Bottom of the lowest band, from local energies, in a hexagonal lattice with space group P6₃mc

A particle in the infinite continuum has H = −∇² + V, where

V = 1.5 C₁ + 2.5 C₂
C₁ = [sin x − sin y − sin(x − y)] sin z
C₂ = sin 2z

The coordinates are the phases bᵢ·r of the cell's reciprocal basis, so ∇² = ∂x² + ∂x∂y + ∂y² + 0.5∂z², with energies in units of ħ²b₁²/2m. Reciprocal vectors G = (h, j, l) have integer entries, and |G|² = h² + hj + j² + 0.5l². Bound the least energy E₀, which is measured from V's mean.

Bounds are rounded outwards (lower ones down, upper ones up). Percentages come from the printed numbers.

Term by term V ≥ −(1.5×3 + 2.5×1) = −7, and subdividing the cell proves V ≥ v = −5.56. To improve on E₀ ≥ −5.56, write H = (∇ + ∇S)†·(∇ + ∇S) + ε, with S real and periodic. Here ε = V + ∇²S − |∇S|² is the local energy of exp(−S). The first term is nonnegative and annihilates exp(−S), so min ε ≤ E₀ ≤ max ε (Barta).

Build S from C₁ and C₂. Each symmetrized wave C below has −∇²C = tC, so its coefficient in ∇Cᵢ·∇Cⱼ is that in CᵢCⱼ times (tᵢ + tⱼ − t)/2.

wave | t | size at most
C₁ | 1.5 | 3
C₂ | 2 | 1
C₃ = cos x + cos y + cos(x − y) | 1 | 3
C₄ = [sin x − sin y − sin(x − y)] cos z | 1.5 | 3
C₅ = cos 2z | 2 | 1
C₆ = cos(2x − y) + cos(x − 2y) + cos(x + y) | 3 | 3
C₇ = [cos x + cos y + cos(x − y)] cos 2z | 3 | 3
C₈ = cos 2x + cos 2y + cos(2x − 2y) | 4 | 3
C₉ = [cos(2x − y) + cos(x − 2y) + cos(x + y)] cos 2z | 5 | 3
C₁₀ = [sin x − sin y − sin(x − y)] cos 3z | 5.5 | 3
C₁₁ = [cos 2x + cos 2y + cos(2x − 2y)] cos 2z | 6 | 3
C₁₂ = cos 4z | 8 | 1

C₁² = 3/4 − (1/2) C₃ − (3/4) C₅ + (1/2) C₆ + (1/2) C₇ − (1/4) C₈ − (1/2) C₉ + (1/4) C₁₁, so |∇C₁|² = 9/8 − (1/2) C₃ − (3/8) C₅ + (1/8) C₈ + (1/2) C₉ − (3/8) C₁₁
C₁C₂ = (1/2) C₄ − (1/2) C₁₀, so ∇C₁·∇C₂ = (1/2) C₄ + (1/2) C₁₀
C₂² = 1/2 − (1/2) C₁₂, so |∇C₂|² = 1 + C₁₂

For S = s₁C₁ + s₂C₂, ε has mean −1.125 s₁² − s₂², and its terms include C₁ times 1.5 − 1.5 s₁ and C₂ times 2.5 − 2 s₂.

The coefficients 1 and 1.25 would make ∇²S cancel V. Tuned for a term-by-term estimate, S = 0.37 C₁ gives
ε = −0.1540125 + 0.945 C₁ + 2.5 C₂ + 0.06845 C₃ + 0.0513375 C₅ − 0.0171125 C₈ − 0.06845 C₉ + 0.0513375 C₁₁.
The waves add up to at most 6.003 in size, so E₀ ≥ −6.16, which is no better than v.

Tuned for the true minimum, S = 0.36 C₁ + 0.59 C₂ gives
ε = −0.4939 + 0.96 C₁ + 1.32 C₂ + 0.0648 C₃ − 0.2124 C₄ + 0.0486 C₅ − 0.0162 C₈ − 0.0648 C₉ − 0.2124 C₁₀ + 0.0486 C₁₁ − 0.3481 C₁₂.
Subdivision proves −3.38 ≤ ε ≤ 3.4 everywhere.

Since min ε is concave in S, it can be maximized numerically, and then proved by subdivision. The listed waves join S in order of their terms' sizes in the last ε above. The shortfall is measured from the upper end of −2.3256 ≤ E₀ ≤ −2.3255, which Ritz's method and a Schur complement give in 742 fully symmetric functions (the ground state is positive, so it has that symmetry).

waves in S | rounded coefficients of C₁, C₂ | E₀ ≥ | relative shortfall | time
C₁ and C₂ | 0.36, 0.59 | −3.38 | 45% | 37 ms
+ C₄, C₁₀ | 0.51, 0.47 | −2.88 | 24% | 0.2 s
+ C₃, C₉, C₁₂ | 0.58, 0.66 | −2.61 | 12% | 2.6 s
+ C₅, C₆, C₇, C₈, C₁₁ | 0.55, 0.68 | −2.52 | 8.4% | 0.9 s
+ 12 more from the previous row's ε | 0.61, 0.82 | −2.425 | 4.3% | 1.3 s

Second-order perturbation theory gives −1.5²×(3/4)/1.5 − 2.5²×(1/2)/2 ≈ −2.688, which is provably too low, by about 16% of |E₀|.

Scale V by λ, and compare the first row's bound and relative shortfall with those of the Schur complement on the 6 functions of least t, which lowers λV among the rest to a floor proved afresh for each λ. Barta's bounds use the unrounded coefficients.

λ | E₀ at most | floor of λV | rounded coefficients in S | Barta | Schur
0.25 | −0.1704 | −1.39 | 0.15, 0.24 | −0.498 (192%) | −0.1730 (1.5%)
1 | −2.3255 | −5.56 | 0.36, 0.59 | −3.38 (45%) | −3.69 (59%)
4 | −15.3 | −22.3 | 0.78, 1.3 | −17.5 (14%) | −23.1 (51%)
16 | −74.8 | −88.9 | 1.6, 2.7 | −78.8 (5.3%) | −101.7 (36%)

Barta's bound is the higher only at λ = 1, 4 and 16.